Five protons and six neutrons in the 0g9/2 shell with a delta force: bounds on the lowest I = 27/2, T = 1/2 level

Five protons and six neutrons occupy one j = 9/2 orbit, a finite basis of 20 states, as in the simplest model of ⁹¹Rh on a ⁸⁰Zr core. In MeV,
H = −2 n₀ − 0.52 n₁ − 0.48 n₂ − 0.22 n₃ − 0.25 n₄ − 0.18 n₅ − 0.15 n₆ − 0.2 n₇ − 0.08 n₈ − 0.36 n₉,
where n_J counts the pairs of angular momentum J = 0, …, 9 (isospin 1 for even J, 0 for odd). The pair energies are those of an attractive contact force whose spin-triplet strength is 0.5 times its singlet strength, scaled and rounded. Bound E, the lowest of the 65 levels with total spin I = 27/2 and isospin T = 1/2.

Bounds are rounded outwards (lower ones down, upper ones up), and the certificate's collected terms down. Gaps and percentages come from the printed numbers.

⟨H⟩ depends only on the mean n_J ≥ 0, so minimizing it under any conditions that every state obeys bounds E from below. There are 11·10/2 = 55 pairs, so E ≥ 55·(−2) = −110. Written as a sum over pairs, T² fixes Y = n₀ + n₂ + n₄ + n₆ + n₈ at T(T + 1)/2 + 3·11·9/8 = 75/2. Likewise I² fixes X = 2 n₁ + 6 n₂ + 12 n₃ + 20 n₄ + 30 n₅ + 42 n₆ + 56 n₇ + 72 n₈ + 90 n₉ at I(I + 1) + 11·9·j(j + 1) = 783/4 + 9801/4 = 2646. These sum rules give −52.74, at n₀ = 181/8, n₈ = 119/8 and n₉ = 35/2.

The square of the rank-k multipole operator (k = 2, …, 9) can't be negative. Recoupled into pairs, it is G_k = 11 + 2 Σ R_k(J) n_J ≥ 0, with R_k(J) = −10(−1)^J{9/2 9/2 J; 9/2 9/2 k} (a 6j symbol). The isovector one (k ≥ 1) is G′_k = 33 + 2 (Σ_(J even) − 3 Σ_(J odd)) R_k(J) n_J ≥ 0. The nine holes form pairs too. In a channel of w = 2J + 1 (singlet) or 3(2J + 1) (triplet) states, reordering the operators counts h_J = n_J + w(1 − 2·11/20) ≥ 0 of them, so n₀ ≥ 3/10, n₁ ≥ 3/10, n₂ ≥ 3/2, n₃ ≥ 7/10, n₄ ≥ 27/10, n₅ ≥ 11/10, n₆ ≥ 39/10, n₇ ≥ 3/2, n₈ ≥ 51/10 and n₉ ≥ 19/10. The SO(5) quasi-spin Casimir gives n₀ = [(11 − v)(15 − v)/4 + t(t + 1) − 3/4]/10 at seniority v and reduced isospin t. State counting allows (v, t) = (5, 3/2), (5, 1/2), (7, 3/2), (7, 1/2) and (9, 1/2), with n₀ = 9/5, 3/2, 11/10, 4/5 and 3/10, so n₀ ≤ 9/5.

Of these 28 inequalities the minimum violates 17. Each step imposes the violated one that raises the bound most. Only the closest runners-up are named, and bounds come from the unrounded minima.
1. Imposing n₀ ≤ 9/5 gives E ≥ −21.85, at n₀ = 9/5, n₂ ≈ 22.72, n₈ = 714/55 and n₉ = 35/2. In its place, G₅ (which was −40) would give −30.61, G₉ (which was −34) would give −34.39 and G₇ (which was −35) would give −35.87.
2. G′₁ = 33 − (198 n₀ − 570 n₁ + 174 n₂ − 450 n₃ + 118 n₄ − 234 n₅ + 30 n₆ + 78 n₇ − 90 n₈ + 486 n₉)/99 is −84.6 there. Imposing G′₁ ≥ 0 gives E ≥ −19.63, at n₀ = 9/5, n₁ ≈ 5.95, n₂ ≈ 14.78, n₈ ≈ 20.92 and n₉ ≈ 11.55. In its place, G₉ (which was −17) would give −19.75, G′₃ (which was −30) would give −19.96 and G₃ (which was −11) would give −20.86.
3. G₃ = 11 − (6006 n₀ + 4550 n₁ + 2093 n₂ − 555 n₃ − 2429 n₄ − 2709 n₅ − 1120 n₆ + 1568 n₇ + 2940 n₈ − 1764 n₉)/3003 is −25.6 there. Imposing G₃ ≥ 0 gives E ≥ −17.29, at n₀ = 9/5, n₁ ≈ 5.95, n₂ ≈ 5.27, n₆ ≈ 20.93, n₈ ≈ 9.50 and n₉ ≈ 11.55. In its place, G′₉ (which was −16) would give −18.14.
4. G′₂ = 33 + (66 n₀ − 174 n₁ + 43 n₂ − 69 n₃ + n₄ + 57 n₅ − 32 n₆ + 96 n₇ − 12 n₈ − 108 n₉)/33 is −49.5 there. Imposing G′₂ ≥ 0 gives E ≥ −16.63, at n₀ = 9/5, n₁ ≈ 2.63, n₂ ≈ 6.17, n₄ ≈ 10.93, n₅ ≈ 4.87, n₈ ≈ 18.60 and n₉ ≈ 10.00. In its place, n₇ ≥ 3/2 would give −16.91.
5. Imposing n₇ ≥ 3/2 gives E ≥ −16.43, at n₀ = 9/5, n₁ ≈ 2.99, n₂ ≈ 4.74, n₄ ≈ 12.75, n₅ ≈ 3.49, n₇ = 3/2, n₈ ≈ 18.21 and n₉ ≈ 9.52. In its place, G₅ (which was −2.5) would give −16.52.
6. Imposing n₃ ≥ 7/10 gives E ≥ −16.38, at n₀ = 9/5, n₁ ≈ 2.62, n₂ ≈ 4.94, n₃ = 7/10, n₄ ≈ 12.50, n₅ ≈ 3.13, n₇ = 3/2, n₈ ≈ 18.27 and n₉ ≈ 9.55. In its place, G₅ (which was −1.0) would give −16.39.
7. Imposing n₆ ≥ 39/10 gives E ≥ −16.34, at n₀ = 9/5, n₁ ≈ 2.386, n₂ ≈ 5.865, n₃ = 7/10, n₄ ≈ 9.070, n₅ ≈ 3.469, n₆ = 39/10, n₇ = 3/2, n₈ ≈ 16.865 and n₉ ≈ 9.445. In its place, G₄ (which was −5.7) would give −16.35.
Now all 28 hold. For a certificate, subtract the conditions with rounded multipliers, collect terms, and give all 55 pairs the lowest coefficient:
H ≥ H − 1.3564 (9/5 − n₀) − 0.049268 G′₁ − 0.1028 G₃ − 0.017187 G′₂ − 0.13284 h₇ − 0.080844 h₃ − 0.0094505 h₆ − 0.19336 (Y − 75/2) − 0.0049433 (X − 2646)
≥ 14.8583 − 0.5672 n₀ − 0.5672 n₁ − 0.5672 n₂ − 0.5672 n₃ − 0.5672 n₄ − 0.5672 n₅ − 0.5672 n₆ − 0.5672 n₇ − 0.5672 n₈ − 0.5672 n₉
≥ 14.8583 − 55·0.5672 ≥ −16.34.
Leaving out one group at a time, the linear program falls to −18.46 without seniority, to −17.74 without the G′_k, to −17.53 without the odd-rank G_k and to −16.41 without the hole pairs, and can spare the even-rank G_k.

Trial states in this sector bound E from above. One of greatest G₂, with n_J ≈ 1.07, 1.17, 5.22, 2.19, 7.15, 2.74, 8.98, 3.75, 15.07, 7.65, gives E ≤ −14.08. The best I = 27/2, T = 1/2 vector in 432 determinants (0.1 s), with n_J ≈ 1.73, 1.05, 4.30, 1.94, 6.64, 2.99, 10.00, 4.47, 14.84, 7.04, gives E ≤ −14.81. The best vector's excess of 1.53 MeV over −16.34 comes from the certificate's terms (multiplier times value in the unrounded state), led by 0.049268·8.44 for G′₁ (27%), 0.13284·2.97 for h₇ (26%), 0.1028·2.37 for G₃ (16%), 0.017187·12.7 for G′₂ (14%) and 0.080844·1.24 for h₃ (7%).

For O of the form a†a†a† (T1) or a†a†a (T2), the three-body terms of O†O + OO† ≥ 0 cancel, which leaves 49 matrix conditions on the n_J, of size ≤ 10. Step 7 violates 28, above all T2 at rank 3/2 and isospin 1/2. That one implies −n₀ − 4 n₁ − 3 n₂ + 14 n₃ + 6 n₄ + 15 n₅ + 72 n₆ + 22 n₇ − 59 n₈ + 26 n₉ ≥ 0, where step 7 has −348, and this cut alone gives −16.30. With all 49, a minimum (uncertified) has n_J ≈ 1.80, 1.51, 5.12, 1.60, 6.71, 2.73, 8.94, 3.61, 14.93, 8.05.
conditions | E ≥ | gap | time
sum rules | −52.74 | 2155% | <1 ms
linear program | −16.34 | 87% | 4 ms
+ T1 | −16.06 | 71% | 40 ms
+ T2 | −15.52 | 40% | 0.1 s
Gaps to the upper bound are shares of the 1.76 MeV of binding below −13.05, the mean energy of all T = 1/2 states. So −15.52 ≤ E ≤ −14.81 MeV, with the lower bound from the T2 row, whose own certificate isn't printed.

Nearby spins have these numbers of levels, two lower bounds and upper bound.
I | levels | linear program | + T1, T2 | E ≤
19/2 | 118 | −17.60 | −16.86 | −15.94
21/2 | 106 | −17.86 | −17.14 | −16.19
23/2 | 93 | −17.37 | −16.62 | −15.85
25/2 | 81 | −17.23 | −16.49 | −15.85
27/2 | 65 | −16.34 | −15.52 | −14.81
29/2 | 53 | −16.20 | −15.37 | −14.82
31/2 | 41 | −16.03 | −15.21 | −14.35
33/2 | 31 | −15.86 | −15.04 | −14.37
A further trial vector, of unrestricted spin, puts the lowest T = 1/2 level at or below −18.01. Run on all 25 possible spins, listed or not, the linear program leaves I ≤ 17/2 for it, the least bound among the rest being −17.86 at I = 21/2. Adding T1 and T2 proves that I = 9/2, the least bound among the rest being −17.77 at I = 3/2.